Testing a local energy checked on a grid for a sextic potential in three dimensions

(a) A particle in three dimensions has H = −∇² + V with V = r⁶/2 + 4r⁴ + r² (ħ²/2m = 1). E₀ is its lowest energy. The ground state has no node, so work among radial states. Here ∇²ψ = ψ″ + 2ψ′/r, with weight r². Let C be the least value of Hξ/ξ at r = 1/2, 1, 3/2 and 2, where ξ > 0 has −ξ′/ξ = r³/2 + 5r/2. Prove or refute the claim E₀ ≥ C.
(b) A particle in three dimensions has H = −∇² + V with V = r⁶/2 + 4r⁴ + r² (ħ²/2m = 1). E₀ is its lowest energy with angular momentum ℓ = 1. Writing ψ = rYf(r), with Y a spherical harmonic, makes f a radial function in 5 dimensions, with ∇²f = f″ + 4f′/r and weight r⁴. Let C be the least value of Hξ/ξ at r = 1/2, 1, 3/2 and 2, where ξ > 0 stands for f and has −ξ′/ξ = r³/2 + 5r/2. Prove or refute the claim E₀ ≥ C.
(c) A particle in three dimensions has H = −∇² + V with V = r⁶/2 + 4r⁴ + r² (ħ²/2m = 1). E₀ is its lowest energy with angular momentum ℓ = 3. Writing ψ = r³Yf(r), with Y a spherical harmonic, makes f a radial function in 9 dimensions, with ∇²f = f″ + 8f′/r and weight r⁸. Let C be the least value of Hξ/ξ at r = 1/2, 1, 3/2 and 2, where ξ > 0 stands for f and has −ξ′/ξ = 4r. Prove or refute the claim E₀ ≥ C.

Bounds are rounded outwards (lower ones down, upper ones up), and in the proof C is rounded towards E₀. Gaps and percentages come from the rounded numbers as printed.

(a) The local energy is r⁶/2 + 4r⁴ + r² + (5r²/2 + 15/2) − (r⁶/4 + 5r⁴/2 + 25r²/4) = r⁶/4 + 3r⁴/2 − 11r²/4 + 15/2, with the values
  r = 1/2: 1/256 + 3/32 − 11/16 + 15/2 = 1769/256
  r = 1: 1/4 + 3/2 − 11/4 + 15/2 = 13/2
  r = 3/2: 729/256 + 243/32 − 99/16 + 15/2 = 3009/256
  r = 2: 16 + 24 − 11 + 15/2 = 73/2
so C = 13/2 = 6.5. But at r = 4/5 it is 1024/15625 + 384/625 − 44/25 + 15/2 = 200623/31250, which is lower, so Barta's inequality with ξ does not give C.

For real W(r), integrating ‖ψ′ + Wψ‖² by parts gives H = A†A + U, with A = d/dr + W and U = V + div W − W², where div W = W′ + 2W/r (it is enough to treat ψ that vanish near r = 0). As A†A ≥ 0, E₀ ≥ inf U, and a number lies under U if the difference can be written with no negative term. With W = br³ + ar, U = (1/2 − b²)r⁶ + (4 − 2ab)r⁴ + (−a² + 5b + 1)r² + 3a, and inf U is largest near a = 2.31 and b = 0.707. For W = 2r³/3 + 7r/3,
  div W = 10r²/3 + 7 and W² = 4r⁶/9 + 28r⁴/9 + 49r²/9
  U = r⁶/18 + 8r⁴/9 − 10r²/9 + 7
  U − 333/50 = r⁶/18 + 8r⁴/9 − 10r²/9 + 17/50 = (r² − 3/5)²(r²/18 + 17/18) + r⁴/90 + r²/450 ≥ 0
so E₀ ≥ 333/50 = 6.66. That exceeds C, so the claim is true here.

Upper bound. The mean energy of any trial state is at least E₀. The state ψ = e^(−ar²/2) has ⟨rⁿ⁺²⟩/⟨rⁿ⟩ = (n + 3)/(2a), and kinetic energy 3a/2. So ⟨H⟩ = 3a/2 + 105/(16a³) + 15/a² + 3/(2a), which has a minimum near a = 3.01, and a = 3 gives E₀ ≤ 9/2 + 35/144 + 5/3 + 1/2 = 995/144 < 6.910.

So 6.660 ≤ E₀ ≤ 6.910, a gap of 3.7% of the zero-point energy. Numerically (uncertified) E₀ ≈ 6.8219. On the same scale the lower bound misses it by 2.4%, and the upper by 1.3%. C = 6.5 lies below the numerical E₀ by 4.7% of that scale.

(b) The local energy is r⁶/2 + 4r⁴ + r² + (7r²/2 + 25/2) − (r⁶/4 + 5r⁴/2 + 25r²/4) = r⁶/4 + 3r⁴/2 − 7r²/4 + 25/2, with the values
  r = 1/2: 1/256 + 3/32 − 7/16 + 25/2 = 3113/256
  r = 1: 1/4 + 3/2 − 7/4 + 25/2 = 25/2
  r = 3/2: 729/256 + 243/32 − 63/16 + 25/2 = 4865/256
  r = 2: 16 + 24 − 7 + 25/2 = 91/2
so C = 3113/256 < 12.161. But at r = 2/3 it is 16/729 + 8/27 − 7/9 + 25/2 = 17555/1458, which is lower, so Barta's inequality with ξ does not give C.

For real W(r), integrating ‖f′ + Wf‖² by parts gives H = A†A + U, with A = d/dr + W and U = V + div W − W², where div W = W′ + 4W/r (it is enough to treat f that vanish near r = 0). With W = br³ + ar, U = (1/2 − b²)r⁶ + (4 − 2ab)r⁴ + (−a² + 7b + 1)r² + 5a, and inf U is largest near a = 2.56 and b = 0.707. For W = 11r³/16 + 41r/16,
  div W = 77r²/16 + 205/16 and W² = 121r⁶/256 + 451r⁴/128 + 1681r²/256
  U = 7r⁶/256 + 61r⁴/128 − 193r²/256 + 205/16
  U − 501/40 = 7r⁶/256 + 61r⁴/128 − 193r²/256 + 23/80 = (r² − 2/3)²(7r²/256 + 5/384) + (1/2)(r² − 3/4)² + r²/768 + 1/2160 ≥ 0
so E₀ ≥ 501/40 = 12.525. That exceeds C, so the claim is true here.

Upper bound. The state f = e^(−ar²/2) has ⟨rⁿ⁺²⟩/⟨rⁿ⟩ = (n + 5)/(2a), and kinetic energy 5a/2. So ⟨H⟩ = 5a/2 + 315/(16a³) + 35/a² + 5/(2a), which has a minimum near a = 3.37, and a = 7/2 gives E₀ ≤ 35/4 + 45/98 + 20/7 + 5/7 = 2505/196 < 12.781.

A more flexible state does better. Take f = (1 + 6r²/5)φ with φ = e^(−9r²/4), so that f′/φ = −27r³/5 − 21r/10. Averaging over the normalized φ², ⟨rⁿ⁺²⟩/⟨rⁿ⟩ = (n + 5)/9, so ⟨r²⟩ = 5/9, ⟨r⁴⟩ = 35/81, ⟨r⁶⟩ = 35/81, ⟨r⁸⟩ = 385/729 and ⟨r¹⁰⟩ = 5005/6561. Then
  norm = ⟨36r⁴/25 + 12r²/5 + 1⟩ = 28/45 + 4/3 + 1 = 133/45
  kinetic = ⟨729r⁶/25 + 567r⁴/25 + 441r²/100⟩ = 63/5 + 49/5 + 49/20 = 497/20
  potential = ⟨18r¹⁰/25 + 174r⁸/25 + 577r⁶/50 + 32r⁴/5 + r²⟩ = 2002/3645 + 4466/1215 + 4039/810 + 224/81 + 5/9 = 91361/7290
and E₀ ≤ (497/20 + 91361/7290)/(133/45) < 12.649.

So 12.525 ≤ E₀ ≤ 12.649, a gap of 0.98% of the height above the bottom of the well. Numerically (uncertified) E₀ ≈ 12.6332. On the same scale the lower bound misses it by 0.86%, and the upper bounds 12.781 and 12.649 by 1.2% and 0.13%. C ≈ 12.1602 lies below the numerical E₀ by 3.7% of that scale.

(c) The local energy is r⁶/2 + 4r⁴ + r² + 36 − 16r² = r⁶/2 + 4r⁴ − 15r² + 36, with the values
  r = 1/2: 1/128 + 1/4 − 15/4 + 36 = 4161/128
  r = 1: 1/2 + 4 − 15 + 36 = 51/2
  r = 3/2: 729/128 + 81/4 − 135/4 + 36 = 3609/128
  r = 2: 32 + 64 − 60 + 36 = 72
so C = 51/2 = 25.5. But at r = 4/3 it is 2048/729 + 1024/81 − 80/3 + 36 = 18068/729, which is lower, so Barta's inequality with ξ does not give C.

For real W(r), integrating ‖f′ + Wf‖² by parts gives H = A†A + U, with A = d/dr + W and U = V + div W − W², where div W = W′ + 8W/r (it is enough to treat f that vanish near r = 0). With W = br³ + ar, U = (1/2 − b²)r⁶ + (4 − 2ab)r⁴ + (−a² + 11b + 1)r² + 9a, and inf U is largest near a = 2.93 and b = 0.693. For W = 11r³/16 + 47r/16,
  div W = 121r²/16 + 423/16 and W² = 121r⁶/256 + 517r⁴/128 + 2209r²/256
  U = 7r⁶/256 − 5r⁴/128 − 17r²/256 + 423/16
  U − 79/3 = 7r⁶/256 − 5r⁴/128 − 17r²/256 + 5/48 = (r² − 3/2)²(7r²/256 + 11/256) + r²/1024 + 23/3072 ≥ 0
so E₀ ≥ 79/3 > 26.333. That exceeds C, so the claim is true here.

Upper bound. The state f = e^(−ar²/2) has ⟨rⁿ⁺²⟩/⟨rⁿ⟩ = (n + 9)/(2a), and kinetic energy 9a/2. So ⟨H⟩ = 9a/2 + 1287/(16a³) + 99/a² + 9/(2a), which has a minimum near a = 3.95, and a = 4 gives E₀ ≤ 18 + 1287/1024 + 99/16 + 9/8 = 27207/1024 < 26.570.

A more flexible state does better. Take f = (1 + 5r²/3)φ with φ = e^(−5r²/2), so that f′/φ = −25r³/3 − 5r/3. Averaging over the normalized φ², ⟨rⁿ⁺²⟩/⟨rⁿ⟩ = (n + 9)/10, so ⟨r²⟩ = 9/10, ⟨r⁴⟩ = 99/100, ⟨r⁶⟩ = 1287/1000, ⟨r⁸⟩ = 3861/2000 and ⟨r¹⁰⟩ = 65637/20000. Then
  norm = ⟨25r⁴/9 + 10r²/3 + 1⟩ = 11/4 + 3 + 1 = 27/4
  kinetic = ⟨625r⁶/9 + 250r⁴/9 + 25r²/9⟩ = 715/8 + 55/2 + 5/2 = 955/8
  potential = ⟨25r¹⁰/18 + 115r⁸/9 + 299r⁶/18 + 22r⁴/3 + r²⟩ = 7293/1600 + 9867/400 + 42757/2000 + 363/50 + 9/10 = 470113/8000
and E₀ ≤ (955/8 + 470113/8000)/(27/4) < 26.391.

So 26.333 ≤ E₀ ≤ 26.391, a gap of 0.22% of the height above the bottom of the well. Numerically (uncertified) E₀ ≈ 26.3665. On the same scale the lower bound misses it by 0.13%, and the upper bounds 26.570 and 26.391 by 0.77% and 0.093%. C = 25.5 lies below the numerical E₀ by 3.3% of that scale.